OHe⁹⁺ at a bond length of 0.1: a lower bound from the local energy, built term by term

An electron moves around two fixed nuclei on the z axis: A, of charge 8, at z = −0.05, and B, of charge 2, at z = 0.05. Its distances are a from A and b from B. E is the ground-state energy. In atomic units, without the constant Coulomb energy between A and B,
  H = −∇²/2 + V, with V = −8/a − 2/b.
A large variational calculation gives E ≈ −45.7273 (computed), and the continuum starts at 0. The task is to prove a lower bound without a basis set.

The configurations are |a − b| ≤ 0.1 ≤ a + b. Let c = (a² + b² − 0.01)/(2ab), the cosine of the angle between the directions to A and B. The lowest state is unique and has no nodes, so it is a function of a and b. With Δ = ∇²,
  |∇a|² = 1, |∇b|² = 1, ∇a·∇b = c, Δa = 2/a, Δb = 2/b.

The local energy of φ = exp(−S) is
  W = Hφ/φ = V + ΔS/2 − |∇S|²/2.
For any state ψ of this form, integration by parts gives ⟨ψ|H − W|ψ⟩ = ∫|∇ψ − ψ∇φ/φ|²/2 ≥ 0, so E ≥ inf W (Barta's inequality). Here S must be finite inside the region. It may have cusps, but no kink across a surface, which would add a delta function to W. W is concave in the coefficients of S, so optimizing them is a convex problem with one constraint for each configuration, and only a few constraints are active. Adding a multiple of f to S changes W at the rate Δf/2 − ∇S·∇f. It can raise the best bound by at most its coefficient times the sum of these rates, weighted by the active constraints' Lagrange multipliers. Limits are for ε → 0⁺. Where W diverges, the constraint is that its leading coefficient is not negative, and the rates are those of that coefficient. The rates use the printed coefficients. Multipliers and optimized values are only computed. The multipliers add up to 1, apart from those where W diverges, and negligible ones are left out. “Proved” means that W ≥ the bound, with its denominators cleared, was verified rigorously for all configurations by Bernstein subdivision. Proved bounds are rounded down, and the gaps and their percentages come from the bounds and E as printed.

Start with S = αa + βb, for which
  W = (α − 8)/a + (β − 2)/b − α²/2 − β²/2 − αβc.
With β = 2 and α = 8, E ≥ −50 is proved, which leaves a gap of 4.3 to the computed E.
At the optimum, the active constraints are:
  (1) a = 0.2, b = 0.3 (on the axis, on the side of A): W = −α²/2 − αβ − β²/2 + 5α + 10β/3 − 140/3, multiplier 1
  (2) a = 0.1 + ε, b = ε (at B): εW → β − 2, multiplier 6.7
  (3) a = ε, b = 0.1 + ε (at A): εW → α − 8, multiplier 5
Constraint (1) lies on a = b − 0.1, where
  W = (β − 2)/b − (α + β)²/2 + 10(α − 8)/(10b − 1).

Each new term comes from a scan of simple ones, with constants sized from the variational wave function. Every candidate in turn is added, with all the coefficients roughly optimized, and one is picked by how much of the gap it closes, with a penalty for a long Δf. The other candidates shown are sampled afterwards, favouring those that gain, but leaving out any that beat it or nearly tie. Pairs of the candidates shown are tried too, though some may be skipped. A pair is kept only if it looks clearly better than those tried that include the term picked and have no tiny coefficient. The search also tries dropping a term that it added earlier, or changing any constant in it. These tries are reported only when they are adopted.

Round 1. About 25 candidates are tried for a term γf, including these:
  f = ln(0.4 − a + b), Δf = −2/(a(0.4 − a + b)) + 2/(b(0.4 − a + b)) + 2(c − 1)/(0.4 − a + b)².
  f = (a − b)²/(0.01 + (a − b)²), Δf = 2(1 + 20a − 20b − 100a² + 200ab − 100b²)(1 − 20a + 20b − 100a² + 200ab − 100b²)/(ab(1 + 100a² − 200ab + 100b²)³).
  f = (a − b)³, Δf = −6a²/b + 30a + 6b²/a − 30b − 12ac + 12bc.
  f = (a − b)², Δf = 12 − 4a/b − 4b/a − 4c.
  f = b/(0.05 + a), Δf = 2/(b(0.05 + a)) − 2b/(a(0.05 + a)²) − 2c/(0.05 + a)² + 2b/(0.05 + a)³.
  f = b/(0.5 + a), Δf = 2/(b(0.5 + a)) − 2b/(a(0.5 + a)²) − 2c/(0.5 + a)² + 2b/(0.5 + a)³.
With all the coefficients optimized again:
  f | rates at (1), (2), (3) | weighted sum | best γ | bound
  ln(0.4 − a + b) | −3.3, 3.3, −2 | 8.8 | 0.79 | −46.5
  (a − b)²/(0.01 + (a − b)²) | −8.3, −5, −5 | −67 | −0.050 | −48.0
  (a − b)³ | 0.05, −0.03, 0.03 | −0.001 | no gain (meaning under about 1% of what is left to gain)
  (a − b)² | −0.33, −0.2, −0.2 | −2.7 | −2.4 | −46.6
  b/(0.05 + a) | 0.53, 6.7, −40 | −150 | no gain
  b/(0.5 + a) | −7.63, 1.67, −0.4 | 1.6 | no gain
Keep ln(0.4 − a + b), so that S = αa + βb + γ ln(0.4 − a + b).
With γ = 0.8, β = −0.35 and α = 9.74, E ≥ −46.51 is proved, which leaves a gap of 0.78.
At the optimum, the active constraints are:
  (1) a = 0.138, b = 0.115 (on the side of B): multiplier 0.69
  (2) a = 0.077, b = 0.177 (on the axis, on the side of A): multiplier 0.31

Round 2. About 25 candidates are tried for a term δf, including these:
  f = (a − b)³.
  f = ln(a² + b²), Δf = 12/(a² + b²) − 4a²/(a² + b²)² − 4b²/(a² + b²)² − 8abc/(a² + b²)².
  f = ln(0.1 + a + b), Δf = 1/(ab).
  f = (a − b)²/(0.01 + (a − b)²).
  f = (a − b)².
  f = ln(0.1 + ab), Δf = 2a/(b(0.1 + ab)) + 2b/(a(0.1 + ab)) + 2c/(0.1 + ab) − a²/(0.1 + ab)² − b²/(0.1 + ab)² − 2abc/(0.1 + ab)².
  f = ab/(a + b), Δf = 2a/(b(a + b)) + 2b/(a(a + b)) + 2c/(a + b) − 2a(2 + c)/(a + b)² − 2b(2 + c)/(a + b)² + 4ab(1 + c)/(a + b)³.
With all the coefficients optimized again:
  f | rates at (1), (2) | weighted sum | best δ | bound
  (a − b)³ | 0.036, 0.22 | 0.093 | 1.1 | −46.42
  ln(a² + b²) | −45, −60 | −50 | −0.0060 | −46.21
  ln(0.1 + a + b) | −14, −16 | −15 | −0.045 | −45.85
  (a − b)²/(0.01 + (a − b)²) | 30, −37 | 9.2 | 0.0014 | −46.48
  (a − b)² | 0.45, −1.5 | −0.15 | −0.79 | −46.41
  ln(0.1 + ab) | 4.3, 9.4 | 5.9 | 0.11 | −45.95
  ab/(a + b) | −0.48, 0.79 | −0.086 | −0.23 | −46.48
Keep ln(0.1 + a + b), so that S = αa + βb + γ ln(0.4 − a + b) + δ ln(0.1 + a + b).
With δ = −0.0447, γ = 0.77, β = −0.188 and α = 9.7645, E ≥ −45.856 is proved, which leaves a gap of 0.13.
At the optimum, the active constraints are:
  (1) a = 0.116, b = 0.093 (on the side of B): multiplier 0.56
  (2) a = 1/ε, b = 1/ε + 0.1 (far away, on the axis, on the side of A): W → −α²/2 − αβ − β²/2, multiplier 0.22
  (3) a = 0.053, b = 0.153 (on the axis, on the side of A): multiplier 0.22

Round 3. Try other constants in the term ln(0.4 − a + b), written as ln(0.1 + k − a + b):
  k = 0.05: −46.646
  k = 0.1: −46.261
  k = 1: −45.828
Keep k = 1, so that S = αa + βb + γ ln(1.1 − a + b) + δ ln(0.1 + a + b).
With δ = −0.045, γ = 5.5, β = −3.274 and α = 12.848, E ≥ −45.831 is proved, which leaves a gap of 0.10.
At the optimum, the active constraints are:
  (1) a = 0.081, b = 0.129 (on the side of A): multiplier 0.67
  (2) a = 1/ε, b = 1/ε + 0.1 (far away, on the axis, on the side of A): W → −α²/2 − αβ − β²/2, multiplier 0.22
  (3) a = 0.15, b = 0.05 (on the axis, on the side of B): multiplier 0.11
Constraint (3) lies on a = 0.1 + b, where
  W = (β + γ − 2)/b + 10(α − γ − 8)/(1 + 10b) + 10δ/((1 + 10b)(0.2 + 2b)) + δ/(b(0.2 + 2b)) − 2δ/(0.2 + 2b)² − (α + β + 2δ/(0.2 + 2b))²/2.

Round 4. About 20 candidates are tried for a term ηf, including these:
  f = ln(0.2 − a + b), Δf = −2/(a(0.2 − a + b)) + 2/(b(0.2 − a + b)) + 2(c − 1)/(0.2 − a + b)².
  f = b²/(0.5 + b), Δf = 6/(0.5 + b) − 6b/(0.5 + b)² + 2b²/(0.5 + b)³.
  f = 1/(a² + b²), Δf = −12/(a² + b²)² + 8a²/(a² + b²)³ + 8b²/(a² + b²)³ + 16abc/(a² + b²)³.
  f = (a − b)²/(3/1000 + (a − b)²).
  f = ln(a² + b²).
  f = (a − b)².
With all the coefficients optimized again:
  f | rates at (1), (2), (3) | weighted sum | best η | bound
  ln(0.2 − a + b) | −14.8, 0, 133 | 4.7 | 0.026 | −45.760
  b²/(0.5 + b) | 1.5, −9.6, 3.4 | −0.73 | −0.0035 | −45.826
  1/(a² + b²) | 6200, 0, 6600 | 4900 | 0.00000050 | −45.826
  (a − b)²/(3/1000 + (a − b)²) | −80, 0, −47 | −59 | −0.00035 | −45.810
  ln(a² + b²) | −8.8, 0, −36 | −9.9 | −0.00025 | −45.827
  (a − b)² | 0.53, 0, −2.7 | 0.058 | 1.6 | −45.735
Keep (a − b)², so that S = αa + βb + γ ln(1.1 − a + b) + δ ln(0.1 + a + b) + η(a − b)².
With η = 1.58, δ = −0.0461, γ = 9.22, β = −6.6674 and α = 16.2314, E ≥ −45.7351 is proved, which leaves a gap of 0.0078.

In all, S = 16.2314a − 6.6674b + 9.22 ln(1.1 − a + b) − 0.0461 ln(0.1 + a + b) + 1.58(a − b)²
gives E ≥ −45.7351. The gap is 0.18% of the first one, and 0.017% of the binding energy. Optimized, all the terms give −45.7347, and leaving out one that was added earlier would give:
  without ln(1.1 − a + b): −45.98
  without ln(0.1 + a + b): −46.39